Order of two Bloch levels at M in a hexagonal lattice with space group P6₃mc

A particle in the infinite continuum has H = −∇² + V, with

V = 0.1 C₁ + 0.1 C₂ − 0.1 C₃
C₁ = cos x + cos y + cos(x − y)
C₂ = [sin x − sin y − sin(x − y)] cos z
C₃ = sin 2z

The coordinates are the phases bᵢ·r of the cell's reciprocal basis, so ∇² = ∂x² + ∂x∂y + ∂y² + 1.5∂z², with energies in units of ħ²b₁²/2m. Reciprocal vectors G = (h, j, l) have integer entries, and |G|² = h² + hj + j² + 1.5l².

At Bloch vector k = (1/2, 0, 0), sector A is odd under (x, y, z) → (−x, −x + y, z + π) and (−x, −y, z + π). Sector B is even under (−x, −x + y, z + π) and (−x, −y, z + π). Bound their lowest levels, E_A and E_B, and Δ = E_B − E_A.

Bounds and percentage ranges are rounded outwards (lower limits down, upper ones up), and each term in a sum's upper bound is rounded up. Percentages, and bounds on Δ for this V, come from the printed numbers.

Term by term V ≥ −(0.1×3 + 0.1×3 + 0.1×1) = −0.7, and subdividing the cell proves V ≥ v = −0.463.

Sector A has symmetrized waves of kinetic energy 0.25, 1.75, 1.75, …, of which eight are needed.

function | kinetic energy t | mean square
f₁ = sin(x/2) | 0.25 | 1/2
f₂ = sin(3x/2 − y) + sin(x/2 + y) | 1.75 | 1
f₃ = cos(x/2) cos z | 1.75 | 1/4
f₄ = sin(3x/2) | 2.25 | 1/2
f₅ = cos(x/2 − y) cos z | 2.25 | 1/4
f₆ = cos(3x/2 − y) cos z + cos(x/2 + y) cos z | 3.25 | 1/2
f₇ = cos(3x/2) cos z | 3.75 | 1/4
f₈ = sin(x/2) sin 2z | 6.25 | 1/4

C₁f₁ = −(1/2) f₁ + (1/2) f₂ + (1/2) f₄
C₂f₁ = (1/2) f₃ − f₅ + (1/2) f₆ − (1/2) f₇
C₃f₁ = f₈
Vf₁ = −0.05 f₁ + 0.05 f₂ + 0.05 f₃ + 0.05 f₄ − 0.1 f₅ + 0.05 f₆ − 0.05 f₇ − 0.1 f₈

So f₁ has energy θ = 0.25 − 0.05 = 0.2, and squared couplings (after normalization) w₂ = 0.05²×2 = 0.005, w₃ = 0.05²/2 = 0.00125, w₄ = 0.05² = 0.0025, w₅ = 0.1²/2 = 0.005, w₆ = 0.05² = 0.0025, w₇ = 0.05²/2 = 0.00125 and w₈ = 0.1²/2 = 0.005. W = V − v is nonnegative with mean 0.413 in f₁, so Cauchy–Schwarz gives W ≥ |Wf₁⟩⟨Wf₁|/⟨f₁, Wf₁⟩ (Aronszajn). This rank-one term lifts the lowest level of −∇² + v from −0.213 to at least E, for any E between that and the next level, 1.287, at which Σ w/(t + v − E) ≤ 0.413²/(E + 0.213) − 0.413. At E = 0.187 the left side is 0.00625/1.1 + 0.0075/1.6 + 0.0025/2.6 + 0.00125/3.1 + 0.005/5.6 ≤ 0.0057 + 0.0047 + 0.0010 + 0.0005 + 0.0009 = 0.0128 and the right is at least 0.0134, so E_A ≥ 0.187. V averages 0 in f₂, so f₁ + u f₂ has energy (0.2 + 0.2 u + 3.5 u²)/(1 + 2 u²), and u = −0.032 gives E_A ≤ 0.197.

Sector B starts at t = 0.25, 0.75, 1.75, …, of which eight are needed.

function | t | mean square
g₁ = cos(x/2) | 0.25 | 1/2
g₂ = cos(x/2 − y) | 0.75 | 1/2
g₃ = cos(3x/2 − y) + cos(x/2 + y) | 1.75 | 1
g₄ = sin(x/2) cos z | 1.75 | 1/4
g₅ = cos(3x/2) | 2.25 | 1/2
g₆ = sin(3x/2 − y) cos z + sin(x/2 + y) cos z | 3.25 | 1/2
g₇ = sin(3x/2) cos z | 3.75 | 1/4
g₈ = cos(x/2) sin 2z | 6.25 | 1/4

C₁g₁ = (1/2) g₁ + g₂ + (1/2) g₃ + (1/2) g₅
C₂g₁ = (1/2) g₄ − (1/2) g₆ + (1/2) g₇
C₃g₁ = g₈
Vg₁ = 0.05 g₁ + 0.1 g₂ + 0.05 g₃ + 0.05 g₄ + 0.05 g₅ − 0.05 g₆ + 0.05 g₇ − 0.1 g₈

Here θ = 0.25 + 0.05 = 0.3, and w₂ = 0.1² = 0.01, w₃ = 0.05²×2 = 0.005, w₄ = 0.05²/2 = 0.00125, w₅ = 0.05² = 0.0025, w₆ = 0.05² = 0.0025, w₇ = 0.05²/2 = 0.00125 and w₈ = 0.1²/2 = 0.005. Now W has mean 0.513, and E = 0.19 lies between −0.213 and 0.287. The sum is 0.01/0.097 + 0.00625/1.097 + 0.0025/1.597 + 0.0025/2.597 + 0.00125/3.097 + 0.005/5.597 ≤ 0.104 + 0.006 + 0.002 + 0.001 + 0.001 + 0.001 = 0.115, against 0.513²/0.403 − 0.513 ≥ 0.14, so E_B ≥ 0.19. V averages 0 in g₂, so g₁ + u g₂ has energy (0.3 + 0.2 u + 0.75 u²)/(1 + u²), and u = −0.21 gives E_B ≤ 0.28.

So far −0.007 ≤ Δ ≤ 0.093, which leaves the order open. Now let P project on a sector's n functions of least kinetic energy, listed above or not. Ritz's upper bound ignores the rest. Schur's lower bound keeps the couplings to them, but lowers V to −0.463 among them. Aronszajn's lowers W = V + 0.463 ≥ 0 to WP(PWP)⁻¹PW, and also bounds the second level, which Temple's inequality needs.

sector | n | Ritz (upper) | Schur | Aronszajn | Temple | (upper − best lower)/splitting | time
A | 1 | 0.200 | 0.187 | 0.187 | 0.179 | 16% | 4 ms
A | 4 | 0.1959 | 0.1887 | 0.1889 | 0.1843 | 8.6% | 4 ms
A | 10 | 0.1913 | 0.1898 | 0.1898 | 0.1867 | 1.8% | 4 ms
A | 23 | 0.1899381 | 0.1899323 | 0.1899323 | 0.1899064 | 0.0071% | 6 ms
A | 53 | 0.18993341 | 0.18993259 | 0.18993259 | 0.18992581 | 0.0010% | 10 ms
B | 1 | 0.30 | 0.18 | 0.19 | 0.01 | 135% | 4 ms
B | 5 | 0.2752 | 0.2707 | 0.2708 | 0.2488 | 5.4% | 4 ms
B | 11 | 0.27225 | 0.27130 | 0.27130 | 0.26155 | 1.2% | 5 ms
B | 25 | 0.2713778 | 0.2713741 | 0.2713741 | 0.2713138 | 0.0045% | 6 ms
B | 63 | 0.27137454 | 0.27137430 | 0.27137430 | 0.27136712 | 0.00029% | 11 ms

Hence 0.08144089 ≤ Δ ≤ 0.08144195, and A is lower. Among all the levels at this k (uncertified), E_A is band 1 and E_B is band 2.

First-order perturbation theory gives Δ = 0.1. Second order gives 0.2 − 0.00625/1.5 − 0.0075/2 − 0.0025/3 − 0.00125/3.5 − 0.005/6 ≈ 0.1900595 for A, which is provably too high, by 0.15% to 0.16% of |Δ|. For B it gives 0.3 − 0.01/0.5 − 0.00625/1.5 − 0.0025/2 − 0.0025/3 − 0.00125/3.5 − 0.005/6 ≈ 0.2725595, which is provably too high, by about 1.5% of |Δ|.

With λV in place of V, the two unrounded second-order sums predict Δ ≈ 0.1 λ − 0.0175 λ².

λ | predicted | certified Δ
−1 | −0.118 | [−0.116, −0.115]
0.25 | 0.0239 | [0.0238, 0.0239]
0.5 | 0.0456 | [0.0454, 0.0455]
1 | 0.0825 | [0.0814, 0.0815]
2 | 0.130 | [0.126, 0.127]
4 | 0.120 | [0.146, 0.147]